Two-dimensional LiB⁷⁺ at a bond length of 2.5, odd in x: a lower bound from the local energy, built term by term

An electron moves in the xz plane around two fixed nuclei on the z axis: A, of charge 5, at z = −1.25, and B, of charge 3, at z = 1.25. The boron nucleus is A, not B. The electron's distances are a from A and b from B. E is the lowest level that is odd in x. In atomic units, without the constant Coulomb energy between A and B,
  H = −∇²/2 + V, with V = −5/a − 3/b.
A large variational calculation gives E ≈ −6.75113 (computed), and the continuum for this symmetry starts at 0. The task is to prove a lower bound without a basis set.

Use the elliptic coordinates λ = 2(a + b)/5 and μ = 2(a − b)/5, and let p = λ² − μ², so that λ ≥ 1, −1 ≤ μ ≤ 1 and V = 8μ/(5p) − 32λ/(5p). The lowest state is unique and has no nodes beyond those that its symmetry forces, so it is χ times a function of λ and μ, where χ = x. As ∇²χ = 0, ∇²(χf) = χΔf, where Δf = ∇²f + 2∇χ·∇f/χ. Then
  |∇λ|² = 16(λ² − 1)/(25p), |∇μ|² = 16(1 − μ²)/(25p), ∇λ·∇μ = 0, Δλ = 48λ/(25p), Δμ = −48μ/(25p).

The local energy of φ = χ exp(−S) is
  W = Hφ/φ = V + ΔS/2 − |∇S|²/2.
For any state ψ of this form, integration by parts gives ⟨ψ|H − W|ψ⟩ = ∫|∇ψ − ψ∇φ/φ|²/2 ≥ 0, so E ≥ inf W (Barta's inequality). Here S must be finite inside the region. It may have cusps, but no kink across a line, which would add a delta function to W. W is concave in the coefficients of S, so optimizing them is a convex problem with one constraint for each configuration, and only a few constraints are active. Adding a multiple of f to S changes W at the rate Δf/2 − ∇S·∇f. It can raise the best bound by at most its coefficient times the sum of these rates, weighted by the active constraints' Lagrange multipliers. Limits are for ε → 0⁺. Where W diverges, the constraint is that its leading coefficient is not negative, and the rates are those of that coefficient. The rates use the printed coefficients. Multipliers and optimized values are only computed. The multipliers add up to 1, apart from those where W diverges, and negligible ones are left out. “Proved” means that W ≥ the bound, with its denominators cleared, was verified rigorously for all configurations by Bernstein subdivision. Proved bounds are rounded down, and the gaps and their percentages come from the bounds and E as printed.

Start with S = αλ + βμ, for which
  W = −8α²(λ² − 1)/(25p) − 8β²(1 − μ²)/(25p) + 8(3α − 20)λ/(25p) + 8(5 − 3β)μ/(25p).
With β = 1.7 and α = 6.7, E ≥ −14.4 is proved, which leaves a gap of 7.6 to the computed E.
At the optimum, the active constraints are:
  (1) λ = 1.5, μ = 1 (on the axis, 0.63 from B): W = −0.32α² + 1.152α − 0.768β − 6.4, multiplier 1
  (2) λ = 1, μ = ε − 1 (at A): εW → 0.48α + 0.48β − 4, multiplier 4
  (3) λ = 1 + ε, μ = 1 (at B): εW → 0.48α − 0.48β − 2.4, multiplier 2.4
Constraint (1) lies on μ = 1, where
  W = −8α²/25 + 8(5 − 3β)/(25(λ² − 1)) + 8(3α − 20)λ/(25(λ² − 1)).

Each new term comes from a scan of simple ones, with constants sized from the variational wave function. Every candidate in turn is added, with all the coefficients roughly optimized, and one is picked by how much of the gap it closes, with a penalty for a long Δf. The other candidates shown are sampled afterwards, favouring those that gain, but leaving out any that beat it or nearly tie. Pairs of the candidates shown are tried too, though some may be skipped. A pair is kept only if it looks clearly better than those tried that include the term picked and have no tiny coefficient. The search also tries dropping a term that it added earlier, or changing any constant in it. These tries are reported only when they are adopted.

Round 1. About 50 candidates are tried for a term γf, including these:
  f = μ², Δf = 32(1 − 4μ²)/(25p).
  f = ln(3 − μ), Δf = (48μ/(3 − μ) − 16(1 − μ²)/(3 − μ)²)/(25p).
  f = λμ, Δf = 0.
  f = λ/(3 + λ), Δf = (48λ/(3 + λ) + 16(2 − 5λ²)/(3 + λ)² + 32(λ³ − λ)/(3 + λ)³)/(25p).
  f = 1/(1.5 − μ), Δf = (32(1 − μ²)/(1.5 − μ)³ − 48μ/(1.5 − μ)²)/(25p).
With all the coefficients optimized again:
  f | rates at (1), (2), (3) | weighted sum | best γ | bound
  μ² | −1.5, −0.96, −0.96 | −7.6 | −1.2 | −7.08
  ln(3 − μ) | 0.38, −0.12, 0.24 | 0.48 | 20 | −6.92
  λμ | −4.3, 0, 0 | −4.3 | no gain (meaning under about 1% of what is left to gain)
  λ/(3 + λ) | −0.49, 0.09, 0.09 | 0.086 | no gain
  1/(1.5 − μ) | −3.1, 0.077, −1.9 | −7.4 | −2.3 | −6.79
Keep 1/(1.5 − μ), so that S = αλ + βμ + γ/(1.5 − μ).
With γ = −2.32, β = 4.48 and α = 4.26, E ≥ −6.789 is proved, which leaves a gap of 0.038.
At the optimum, the active constraints are:
  (1) λ = 1.191, μ = −0.84 (0.44 from A): multiplier 0.97
  (2) λ = 1.191, μ = 0.78 (0.51 from B): multiplier 0.03

Round 2. About 45 candidates are tried for a term δf, including these:
  f = λ², Δf = 32(4λ² − 1)/(25p). It makes ε²W → −32δ²/25 at λ = 1/ε + 1, μ = 0, so δ = 0.
  f = μ/λ, Δf = −32(μ/λ³ + 2μ/λ)/(25p).
  f = λμ.
  f = ln(5 + λ²), Δf = (32(4λ² − 1)/(5 + λ²) + 64(λ² − λ⁴)/(5 + λ²)²)/(25p).
  f = ln(1 + λ² − μ²), Δf = (64(λ² − μ² − λ⁴ + μ⁴)/(1 + λ² − μ²)² − 64(1 − 2λ² − 2μ²)/(1 + λ² − μ²))/(25p).
With all the coefficients optimized again:
  f | rates at (1), (2) | weighted sum | best δ | bound
  μ/λ | −0.14, −0.63 | −0.15 | −0.072 | −6.778
  λμ | 0.068, −1.1 | 0.033 | no gain
  ln(5 + λ²) | 0.034, 0.030 | 0.034 | 0.86 | −6.761
  ln(1 + λ² − μ²) | −0.36, 0.41 | −0.34 | −0.017 | −6.783
Keep ln(5 + λ²), so that S = αλ + βμ + γ/(1.5 − μ) + δ ln(5 + λ²).
With δ = 0.86, γ = −2.31, β = 4.47 and α = 3.95, E ≥ −6.7609 is proved, which leaves a gap of 0.0098.
At the optimum, the active constraints are:
  (1) λ = 1.292, μ = −0.84 (0.57 from A): multiplier 0.81
  (2) λ = 1, μ = −0.84 (between A and B, 0.20 from A): multiplier 0.16
  (3) λ = 1.294, μ = 0.78 (0.64 from B): multiplier 0.03
Constraint (2) lies on λ = 1, where
  W = 8(3α + δ − 20)/(25(1 − μ²)) + 8(5 − 3β)μ/(25(1 − μ²)) − 96γμ/(25(1 − μ²)(3 − 2μ)²) + 128γ/(25(3 − 2μ)³) − 8(β + 4γ/(3 − 2μ)²)²/25.

Round 3. About 40 candidates are tried for a term ηf, including these:
  f = ln(λ² + μ²), Δf = 64(1 + λ² + μ²)/(25(λ² + μ²)²).
  f = μ²/(0.5 + μ²), Δf = −64(10μ² − 1)/(25(1 + 2μ²)³(λ² − μ²)).
  f = μ²/(2 + μ²), Δf = −64(11μ² − 2)/(25(2 + μ²)³(λ² − μ²)).
  f = ln(0.2 + μ²), Δf = (32(1 − 4μ²)/(0.2 + μ²) + 64(μ⁴ − μ²)/(0.2 + μ²)²)/(25p).
  f = λμ.
One more from the sample is left out, because its weighted sum of rates is unreliable.
With all the coefficients optimized again:
  f | rates at (1), (2), (3) | weighted sum | best η | bound
  ln(λ² + μ²) | −0.746, 3.74, −1.16 | −0.041 | no gain
  μ²/(0.5 + μ²) | −0.12, −0.38, −0.56 | −0.17 | −0.041 | −6.7543
  μ²/(2 + μ²) | −0.023, −0.076, −0.32 | −0.040 | −0.14 | −6.7576
  ln(0.2 + μ²) | −0.20, −0.67, −1.5 | −0.31 | −0.024 | −6.7546
  λμ | 0.58, −2.6, −1.4 | 0.012 | no gain
Keep μ²/(0.5 + μ²), so that S = αλ + βμ + γ/(1.5 − μ) + δ ln(5 + λ²) + ημ²/(0.5 + μ²).
With η = −0.041, δ = 0.86, γ = −2.26, β = 4.443 and α = 3.9471, E ≥ −6.7545 is proved, which leaves a gap of 0.0034.
At the optimum, the active constraints are:
  (1) λ = 1.293, μ = −0.7 (0.74 from A): multiplier 0.618
  (2) λ = 1.29, μ = −1 (on the axis, 0.36 from A): multiplier 0.22
  (3) λ = 1, μ = −0.71 (between A and B, 0.36 from A): multiplier 0.16
  (4) λ = 1.291, μ = 0.78 (0.64 from B): multiplier 0.002
  (5) λ = 1, μ = ε − 1 (at A): εW → 0.48α + 0.48β + 0.0768γ + 0.16δ − 16η/75 − 4, multiplier 0.44
Constraint (2) lies on μ = −1, where
  W = 16δ/(25(5 + λ²)) + 48δλ²/(25(5 + λ²)(λ² − 1)) − 32δλ²/(25(5 + λ²)²) + 8(225β + 36γ − 100η − 375)/(1875(λ² − 1)) + 8(3α − 20)λ/(25(λ² − 1)) − 8(α + 2δλ/(5 + λ²))²/25.

Round 4. Try other constants in the term ln(5 + λ²), written as ln(k + λ²):
  k = 1: −6.7727
  k = 10: −6.7534
  k = 30: −6.7608
Keep k = 10, so that S = αλ + βμ + γ/(1.5 − μ) + δ ln(10 + λ²) + ημ²/(0.5 + μ²).
With η = −0.041, δ = 1.16, γ = −2.26, β = 4.4427 and α = 4.0258, E ≥ −6.7536 is proved, which leaves a gap of 0.0025.
At the optimum, the active constraints are:
  (1) λ = 1.147, μ = −0.7 (0.56 from A): multiplier 0.628
  (2) λ = 1.8, μ = −0.7 (1.4 from A): multiplier 0.19
  (3) λ = 1.15, μ = −1 (on the axis, 0.19 from A): multiplier 0.18
  (4) λ = 1.147, μ = 0.78 (0.46 from B): multiplier 0.002

Round 5. About 35 candidates are tried for a term ζf, including these:
  f = μ³, Δf = 48(2μ − 5μ³)/(25p).
  f = ln(0.5 + λ − μ), Δf = (48(λ + μ)/(0.5 + λ − μ) + 16(μ² − λ²)/(0.5 + λ − μ)²)/(25p).
  f = ln(2 − μ²), Δf = (32(4μ² − 1)/(2 − μ²) + 64(μ⁴ − μ²)/(2 − μ²)²)/(25p).
  f = 1/λ², Δf = −96/(25λ⁴p).
  f = ln(λ² + μ²).
With all the coefficients optimized again:
  f | rates at (1), (2), (3), (4) | weighted sum | best ζ | bound
  μ³ | −1.96, −0.589, 8.93, −1.14 | 0.26 | 0.0018 | −6.75314
  ln(0.5 + λ − μ) | 0.394, −0.503, −0.906, 1.21 | −0.0088 | no gain
  ln(2 − μ²) | −1.15, −0.344, 5.95, 0.732 | 0.28 | 0.0016 | −6.75318
  1/λ² | 0.038, 0.71, 0.18, 0.044 | 0.19 | 0.0053 | −6.75265
  ln(λ² + μ²) | 1.00, −1.57, −1.91, −0.456 | −0.015 | no gain
Keep 1/λ², so that S = αλ + βμ + γ/(1.5 − μ) + δ ln(10 + λ²) + ημ²/(0.5 + μ²) + ζ/λ².
With ζ = 0.0053, η = −0.041, δ = 1.07, γ = −2.26, β = 4.4424 and α = 4.0504, E ≥ −6.75269 is proved, which leaves a gap of 0.0016.
At the optimum, the active constraints are:
  (1) λ = 1.146, μ = −0.71 (0.55 from A): multiplier 0.528
  (2) λ = 1.5, μ = −1 (on the axis, 0.63 from A): multiplier 0.27
  (3) λ = 1.143, μ = −1 (on the axis, 0.18 from A): multiplier 0.1
  (4) λ = 1, μ = −0.7 (between A and B, 0.38 from A): multiplier 0.1
  (5) λ = 1.141, μ = 0.78 (0.45 from B): multiplier 0.002

Round 6. About 35 candidates are tried for a term κf, including these:
  f = ln(2 + λ − μ), Δf = (48(λ + μ)/(2 + λ − μ) + 16(μ² − λ²)/(2 + λ − μ)²)/(25p).
  f = ln(2 − μ²).
  f = ln(1.5 + μ), Δf = (16(μ² − 1)/(1.5 + μ)² − 48μ/(1.5 + μ))/(25p).
  f = μ/λ.
  f = μ²/(0.2 + μ²), Δf = −32(19μ² − 1)/(5(1 + 5μ²)³(λ² − μ²)).
  f = μ⁴, Δf = 192(μ² − 2μ⁴)/(25p).
With all the coefficients optimized again:
  f | rates at (1), (2), (3), (4), (5) | weighted sum | best κ | bound
  ln(2 + λ − μ) | 0.247, −0.543, −0.569, 0.822, 0.575 | 0.010 | no gain
  ln(2 − μ²) | −1.1, 1.5, 6.3, −1.9, 0.75 | 0.27 | 0.0016 | −6.75242
  ln(1.5 + μ) | −1.2, 1.5, 6.3, −2.1, −0.52 | 0.19 | 0.0023 | −6.75241
  μ/λ | −0.59, −0.39, 3.0, 0.072, −1.1 | −0.11 | no gain
  μ²/(0.2 + μ²) | 0.12, −0.21, −0.87, 0.24, −0.75 | −0.058 | −0.016 | −6.75188
  μ⁴ | 2.23, −3.07, −12.5, 3.59, −0.769 | −0.54 | −0.00079 | −6.75238
Keep μ²/(0.2 + μ²), so that S = αλ + βμ + γ/(1.5 − μ) + δ ln(10 + λ²) + ημ²/(0.5 + μ²) + ζ/λ² + κμ²/(0.2 + μ²).
With κ = −0.016, ζ = 0.0053, η = −0.0281, δ = 1.07, γ = −2.2595, β = 4.44394 and α = 4.05007, E ≥ −6.75191 is proved, which leaves a gap of 0.00078.

In all, S = 4.05007λ + 4.44394μ − 2.2595/(1.5 − μ) + 1.07 ln(10 + λ²) − 0.0281μ²/(0.5 + μ²) + 0.0053/λ² − 0.016μ²/(0.2 + μ²)
gives E ≥ −6.75191. The gap is 0.010% of the first one, and 0.012% of the binding energy. Optimized, all the terms give −6.75188, and leaving out one that was added earlier would give:
  without 1/(1.5 − μ): −7.87
  without ln(10 + λ²): −6.7599
  without μ²/(0.5 + μ²): −6.7536
  without 1/λ²: −6.75264